Free energy of the Ising model with couplings of both signs on the triangle-centred kagome lattice with two types of bond

The infinite triangle-centred kagome lattice has sites A to E in each cell (x,y). With a bare letter meaning cell 0, the bonds of type 1 are the translates of B–C, B–C(−1,0), B–E, B–E(0,−1), C–E and C–E(1,−1); those of type 2 are the translates of A–B, A–C(−1,0), A–E(0,−1), B–D, C–D and D–E. Each site has a spin + or −, and δᵢⱼ is 1 for equal spins and 0 otherwise. The Boltzmann weight has a factor (3/2)^δᵢⱼ for each bond of type 1 and (10/11)^δᵢⱼ for each bond of type 2. Up to a shift of the energy's zero, that is H = −ΣJσᵢσⱼ with βJ₁ = 0.203 and βJ₂ = −0.048. Z sums these weights on a box of N sites with free boundaries. Bound p = lim (ln Z)/N, which is −βf per site.

Bounds are rounded outwards (lower ones down, upper ones up). Gaps and percentages come from the printed numbers.

The best product state found is uniform. By Gibbs–Bogoliubov, p is at least any state's entropy plus its mean log weight, here ln 2 + (3/5) ln(3/2) + (3/5) ln(10/11), so p ≥ 0.8792.

Order the sites by y, then x, then letter, and write the weight as a product of one factor W per site, which depends on that site and on a few earlier ones, its shield. Summing over the last site turns its W into a number R(shield), and so on backwards, so each site multiplies Z by between min R and max R. Moving a positive factor from some sites in one W to their translates in another leaves p unchanged, and can make R more even. Each site is numbered 0, and its shield 1, 2, … is the first k of its list, but always includes those before the semicolon, with which it interacts.
A: C(−1,0), E(0,−1); E(1,−1), E(−1,0), E(2,−1), E(−2,0), E(3,−1), E(4,−1), E(−3,0), E(5,−1)
B: A, C(−1,0), E(0,−1); E(1,−1), E(−1,0), E(2,−1), E(−2,0), E(3,−1), E(4,−1), E(−3,0)
C: B, E(1,−1); E(2,−1), E(−1,0), E(3,−1), E(−2,0), E(4,−1), E(−3,0), E(5,−1), E(−4,0)
D: C, B; E(−1,0), E(2,−1), E(−2,0), E(1,−1), E(3,−1), E(−3,0), E(4,−1), E(−4,0)
E: D, C, B; E(−1,0), E(2,−1), E(−2,0), E(1,−1), E(3,−1), E(−3,0), E(4,−1)
Shield states are listed up to reversing all spins.

With nothing moved, only the sites that interact with site 0 matter.
A: W = (10/11)^(δ₀₁ + δ₀₂), so R(++) = 100/121 + 1 = 221/121, R(+−) = 2×10/11 = 20/11.
B: W = (3/2)^(δ₀₂ + δ₀₃) · (10/11)^δ₀₁, so R(+++) = 45/22 + 1 = 67/22, R(++−) = R(+−+) = 15/11 + 3/2 = 63/22, R(+−−) = 10/11 + 9/4 = 139/44.
C: W = (3/2)^(δ₀₁ + δ₀₂), so R(++) = 9/4 + 1 = 13/4, R(+−) = 2×3/2 = 3.
D: W = (10/11)^(δ₀₁ + δ₀₂), so R(++) = 100/121 + 1 = 221/121, R(+−) = 2×10/11 = 20/11.
E: W = (3/2)^(δ₀₂ + δ₀₃) · (10/11)^δ₀₁, so R(+++) = 45/22 + 1 = 67/22, R(++−) = R(+−+) = 15/11 + 3/2 = 63/22, R(+−−) = 10/11 + 9/4 = 139/44.
Hence 20/11 × 63/22 × 3 × 20/11 × 63/22 ≤ e^(5p) ≤ 221/121 × 139/44 × 13/4 × 221/121 × 139/44, and 0.879 ≤ p ≤ 0.937.

At k = 2, move factors from 1,2 of B to 0,1 of A; 1,3 of B to 0,2 of A; 2,3 of B to 0,2 of C; 2,3 of E to 0,1 of C; 1,2 of E to 0,1 of D and 1,3 of E to 0,2 of D.
A: W = (10/11)^(δ₀₁ + δ₀₂) · (50/51)^(δ₀₁ + δ₀₂), so R(++) = 0.794 + 1 = 1.794, R(+−) = 2×0.8913 ≈ 1.783.
B: W = (3/2)^(δ₀₂ + δ₀₃) · (10/11)^δ₀₁ · (51/50)^(δ₁₂ + δ₁₃) · (12/13)^δ₂₃, so R(+++) = 1.9644 + 0.9604 ≈ 2.925, R(++−) = R(+−+) = 1.391 + 1.530 = 2.921, R(+−−) = 0.839 + 2.077 = 2.916.
C: W = (3/2)^(δ₀₁ + δ₀₂) · (13/12)^(δ₀₁ + δ₀₂), so R(++) = 169/64 + 1 = 233/64, R(+−) = 2×13/8 = 13/4.
D: W = (10/11)^(δ₀₁ + δ₀₂) · (50/51)^(δ₀₁ + δ₀₂), so R(++) = 0.794 + 1 = 1.794, R(+−) = 2×0.8913 ≈ 1.783.
E: W = (3/2)^(δ₀₂ + δ₀₃) · (10/11)^δ₀₁ · (12/13)^δ₂₃ · (51/50)^(δ₁₂ + δ₁₃), so R(+++) = 1.9644 + 0.9604 ≈ 2.925, R(++−) = R(+−+) = 1.391 + 1.530 = 2.921, R(+−−) = 0.839 + 2.077 = 2.916.
Hence, rounding outwards, 1.782 × 2.916 × 13/4 × 1.782 × 2.916 ≤ e^(5p) ≤ 1.795 × 2.925 × 233/64 × 1.795 × 2.925, and 0.894 ≤ p ≤ 0.922.

At k = 4, move factors from 1,2 of B to 0,1 of A; 1,3 of B to 0,2 of A; 2,3 of B to 0,2 of C; 2,4 of B to 0,3 of C; 3,4 of B to 4,0 of E; 1,2 of C to 0,4 of B; 2,3 of E to 0,1 of C; 1,2 of E to 0,1 of D and 1,3 of E to 0,2 of D.
A: W = (10/11)^(δ₀₁ + δ₀₂) · (53/54)^(δ₀₁ + δ₀₂), so R(+−++) = R(+−+−) = R(+−−+) = R(+−−−) = 2×0.89226 ≈ 1.7845, and otherwise R = 1.7961.
B: W = (3/2)^(δ₀₂ + δ₀₃) · (10/11)^δ₀₁ · (54/53)^(δ₁₂ + δ₁₃) · (12/13)^δ₂₃ · (47/48)^(δ₂₄ + δ₃₄) · (29/26)^δ₀₄, so R(++++) = 2.09605 + 0.91873 ≈ 3.0148, R(+++−) = 1.9600 + 1.0688 = 3.0288, R(++−+) = R(+−++) = 1.5174 + 1.4965 = 3.0139, R(++−−) = R(+−+−) = 1.36042 + 1.66913 ≈ 3.0296, R(+−−+) = 0.9360 + 2.0769 = 3.0129, R(+−−−) = 0.8046 + 2.2210 = 3.0256.
C: W = (3/2)^(δ₀₁ + δ₀₂) · (13/12)^δ₀₂ · (48/47)^δ₀₃ · (26/29)^δ₁₂ · (27/25)^δ₀₁, so R(++++) = R(+++−) = 2.41039 + 0.89655 ≈ 3.3069, R(++−+) = R(++−−) = 2.3602 + 0.9156 = 3.2758, R(+−++) = R(+−+−) = 1.6545 + 1.6250 = 3.2795, R(+−−+) = R(+−−−) = 1.6200 + 1.6596 = 3.2796.
D: W = (10/11)^(δ₀₁ + δ₀₂) · (53/54)^(δ₀₁ + δ₀₂), so R(+−++) = R(+−+−) = R(+−−+) = R(+−−−) = 2×0.89226 ≈ 1.7845, and otherwise R = 1.7961.
E: W = (3/2)^(δ₀₂ + δ₀₃) · (10/11)^δ₀₁ · (48/47)^δ₀₄ · (25/27)^δ₂₃ · (54/53)^(δ₁₂ + δ₁₃), so R(++++) = 2.0079 + 0.9612 = 2.9691, R(+++−) = 1.9661 + 0.9816 = 2.9477, R(++−+) = R(+−++) = 1.4189 + 1.5283 = 2.9472, R(++−−) = R(+−+−) = 1.3894 + 1.5608 = 2.9502, R(+−−+) = 0.8597 + 2.0833 = 2.9430, R(+−−−) = 0.84175 + 2.12766 ≈ 2.9694.
Hence, rounding outwards, 1.7845 × 3.0129 × 3.2757 × 1.7845 × 2.9429 ≤ e^(5p) ≤ 1.7962 × 3.0296 × 3.3070 × 1.7962 × 2.9695, and 0.9054 ≤ p ≤ 0.9129.

Next, arbitrary moved factors are optimized for each side separately, the lower one by a local search. The upper bound is then the Markov entropy decomposition, which replaces the entropy per site by that of a site given its shield. Gaps are relative to Δ = p − 0.8792, the gain over uniformly random states, which is 0.0298 at the midpoint of the best bounds.
k | shield states | p ≥ | p ≤ | gap/Δ | time
2 | 14 | 0.896 | 0.921 | 84% | 0.07 s
3 | 20 | 0.896 | 0.921 | 84% | 0.07 s
4 | 40 | 0.9078 | 0.9101 | 7.7% | 0.09 s
5 | 80 | 0.9083 | 0.9097 | 4.7% | 0.1 s
6 | 160 | 0.90884 | 0.90914 | 1.0% | 0.1 s
7 | 320 | 0.908928 | 0.909011 | 0.28% | 0.2 s
8 | 640 | 0.908962 | 0.908977 | 0.050% | 0.4 s
9 | 1,280 | 0.9089677 | 0.9089717 | 0.013% | 2 s
10 | 2,560 | 0.90896928 | 0.90897007 | 0.0027% | 6 s

The Bethe approximation, 0.9051, lies 13% of Δ below the best lower bound. At k = 7, the upper bound is 0.937 with nothing moved, no better with one-site factors, 0.909053 with pairs, no better with triples and 0.909011 with four-site factors, as with all factors.

The local distribution that attains the k = 10 upper bound has, uncertified, ⟨δᵢⱼ⟩ = 0.621 on type 1 and ⟨δᵢⱼ⟩ = 0.465 on type 2, against 0.500 and 0.500 in the product state. With the weight (10/11)^(δᵢⱼ) changed to w^(δᵢⱼ), w = 5000/5511 gives p ≤ 0.90785643 and w = 501/550 gives p ≤ 0.91008546. As p is convex in ln w, with slope (6/5)⟨δᵢⱼ⟩ on type 2, chords to p ≥ 0.90896928 prove 0.4641 ≤ ⟨δᵢⱼ⟩ ≤ 0.4656, averaged over bonds of type 2.